Ground-space overlaps and the gap of a 5-state chain with a matrix-product ground state

On an infinite chain with the states |0⟩, |1⟩, |2⟩, |3⟩, |4⟩, Ω has amplitudes ⋯A(s₁)A(s₂)⋯, where
A(0) = [[0,0,2], [−1,0,0], [0,−1,0]]
A(1) = [[0,0,2], [2,0,0], [0,2,0]]
A(2) = [[0,1,0], [0,0,2], [2,0,0]]
A(3) = [[0,1,0], [0,0,−1], [1,0,0]]
A(4) = [[2,0,0], [0,2,0], [0,0,2]]
In H = Σhᵢ, each h projects 2 adjacent sites on the kernel of their density matrix in Ω. Bound the bulk gap Δ.

All bounds are rounded outwards (lower ones down, upper ones up). Percentages come from the printed bounds.

The entries of A(s₁)A(s₂) give the 2-site states that occur in Ω:
(1,1): 4|02⟩ + 2|03⟩ + 4|12⟩ + 2|13⟩ − |20⟩ + 2|21⟩ − |30⟩ + 2|31⟩ + 4|44⟩
(1,2): −2|00⟩ + 4|01⟩ − 2|10⟩ + 4|11⟩ + 2|24⟩ + 2|34⟩ + 2|42⟩ + 2|43⟩
(1,3): 4|04⟩ + 4|14⟩ + 2|22⟩ − |23⟩ + 2|32⟩ − |33⟩ + 4|40⟩ + 4|41⟩
(2,1): −2|04⟩ + 4|14⟩ + 4|22⟩ + 2|23⟩ − 2|32⟩ − |33⟩ − 2|40⟩ + 4|41⟩
(2,2): −|02⟩ − |03⟩ + 2|12⟩ + 2|13⟩ − 2|20⟩ + 4|21⟩ + |30⟩ − 2|31⟩ + 4|44⟩
(2,3): −2|00⟩ − 2|01⟩ + 4|10⟩ + 4|11⟩ + 4|24⟩ − 2|34⟩ + 4|42⟩ − 2|43⟩
(3,1): |00⟩ − 2|01⟩ − 2|10⟩ + 4|11⟩ + 4|24⟩ + 2|34⟩ + 4|42⟩ + 2|43⟩
(3,2): −2|04⟩ + 4|14⟩ + 2|22⟩ + 2|23⟩ + |32⟩ + |33⟩ − 2|40⟩ + 4|41⟩
(3,3): −2|02⟩ + |03⟩ + 4|12⟩ − 2|13⟩ + 4|20⟩ + 4|21⟩ + 2|30⟩ + 2|31⟩ + 4|44⟩
They span 9 of 25 dimensions. Products of length 2 span all 3×3 matrices and 3 sites have exactly 9 zero-energy states. So on any longer stretch those differ only by their end indices, and Ω is the infinite chain's only one.

Lower bounds. Let εₘ be the least nonzero level of m consecutive terms with open ends. Terms more than 1 apart commute, so their products are ≥ 0, and ‖h‖ ≤ 1. Squaring the block and adding its translates, as Knabe did, then gives Δ ≥ (mεₘ − 1)/(m − 1), which no length below makes positive. A semidefinite program also looks for a γ for which H² − γH splits into positive m-term pieces and positive distant products, so Δ ≥ γ.
m | largest matrix | εₘ ≥ | unknowns in the program | γ | seconds
2 | 42 | 0.1138 | 51 | fails (≈ −0.49) | 0.04
3 | 209 | 0.0784 | 2301 | none | 5

The transfer map E(X) = ΣA(s)XA(s)ᵀ is [[4,2,8], [5,4,5], [5,5,4]] on X₁₁,X₂₂,X₃₃ and [[4,1,2], [5,4,3], [3,2,4]] on X₁₂,X₂₃,X₃₁ (likewise transposed). From (x + 1)²(x − 14)(x³ − 12x² + 31x − 25)² = 0 its top eigenvalue is λ = 14, with left eigenvector L = diag(5, 4, 6) and right R = diag(1, 1, 1). The next in modulus is 8.80, so the correlation length is 2.15.

Inner products of n-site ground states are entries of Eⁿ, here block by block:
E²: [[66,56,74], [65,51,80], [65,50,81]]; [[27,12,19], [49,27,34], [34,19,28]]
E³: [[914,726,1104], [915,734,1095], [915,735,1094]]; [[225,113,166], [433,225,315], [315,166,237]]
They fix δ = ‖G_XY G_YZ − G_XYZ‖, where G projects on the zero-energy states of adjacent stretches X, Y, Z. Following Fannes, Nachtergaele and Werner, cover the chain by blocks XY of m terms, s = |X| = |Z| sites apart. Each is at least εₘ(1 − G), and those projectors add up to an operator with gap at least 1 − 2δ. Averaging over the s placements gives Δ ≥ (s/m)εₘ(1 − 2δ):
2+1+2 sites: δ ≤ 0.797, no bound
2+2+2 sites: δ ≤ 0.521, no bound
Longer blocks need no diagonalization, as H_XYZ ≥ (H_XY + H_YZ)/2 has at least (1 − δ)/2 times the gap of its parts. On 2+2+2 sites δ ≤ 0.521, so ε₅ ≥ 0.0187. Then 3+3+3 sites have δ ≤ 0.333, so Δ ≥ (3/5)·0.0187·0.334 ≥ 0.00374.
Nachtergaele's martingale method instead sorts an excitation by the leftmost site Z at which it leaves the ground space. If YZ has n sites and m terms, X is infinite and δ√n < 1, then Δ ≥ εₘ(1 − δ√n)²/m:
∞+2+1 sites: δ ≤ 0.493, δ√3 ≤ 0.854, Δ ≥ 0.1138·0.146²/2 ≥ 0.00121
∞+3+1 sites: δ ≤ 0.317, δ√4 ≤ 0.634, Δ ≥ 0.0784·0.366²/3 ≥ 0.00350

One site has density matrix [[10,0,0,0,0], [0,20,0,0,0], [0,0,15,3,0], [0,0,3,5,0], [0,0,0,0,20]]/70. A single mode Σₓe^(ikx)(Oₓ − ⟨O⟩)Ω is orthogonal to Ω, so Δ is at most its energy f/S, where f and S are the Fourier sums over all x of ⟨O₀†HOₓ⟩ and of the connected Cₓ = ⟨O₀†Oₓ⟩. Cₓ and S come from unrounded values. The 9 best distinct bounds from the |s⟩⟨t|, with k the best multiple of π/2 or π/3 for each O:
O | ⟨O⟩ | C₀, C₁, C₂ | f | k | S | Δ ≤
|0⟩⟨0| | 1/7 | 6/49, −3/490, 3/6860 | 0.13377 − 0.045631 cos k | 0 | 136/1225 | 0.794
|0⟩⟨3| | 0 | 1/14, −1/1470, −19/5145 | 0.0782 − 0.0140 cos k | π/3 | 0.0792 | 0.899
|0⟩⟨4| | 0 | 2/7, 2/49, 26/5145 | 0.3032 + 0.02657 cos k | 0 | 0.3787 | 0.871
|1⟩⟨2| | 0 | 3/14, 2/35, 0.0351 | 0.242 − 0.00456 cos k | 0 | 0.517 | 0.460
|1⟩⟨4| | 0 | 2/7, 4/49, 58/1029 | 0.3334 + 0.007628 cos k | 0 | 0.7560 | 0.452
|2⟩⟨1| | 0 | 2/7, 2/35, 0.0351 | 0.374 − 0.000435 cos k | 0 | 0.588 | 0.636
|2⟩⟨4| | 0 | 2/7, 3/49, 191/5145 | 0.373 + 0.0151 cos k | 0 | 0.608 | 0.639
|4⟩⟨1| | 0 | 2/7, 4/49, 58/1029 | 0.356 + 0.00913 cos k | 0 | 0.756 | 0.483
|4⟩⟨2| | 0 | 3/14, 3/49, 191/5145 | 0.263 + 0.0203 cos k | 0 | 0.536 | 0.529
Optimizing a plane wave of one tensor that replaces the A's on 1, 2, 3 sites (36, 180, 900 parameters, 5 s) gives Δ ≤ 0.0403, 0.0333, 0.0325 at k = 0.

So 0.00374 ≤ Δ ≤ 0.0325, a width of 88% of the upper bound. Overlapping blocks reach 12% of the upper bound, and the martingale method 11%.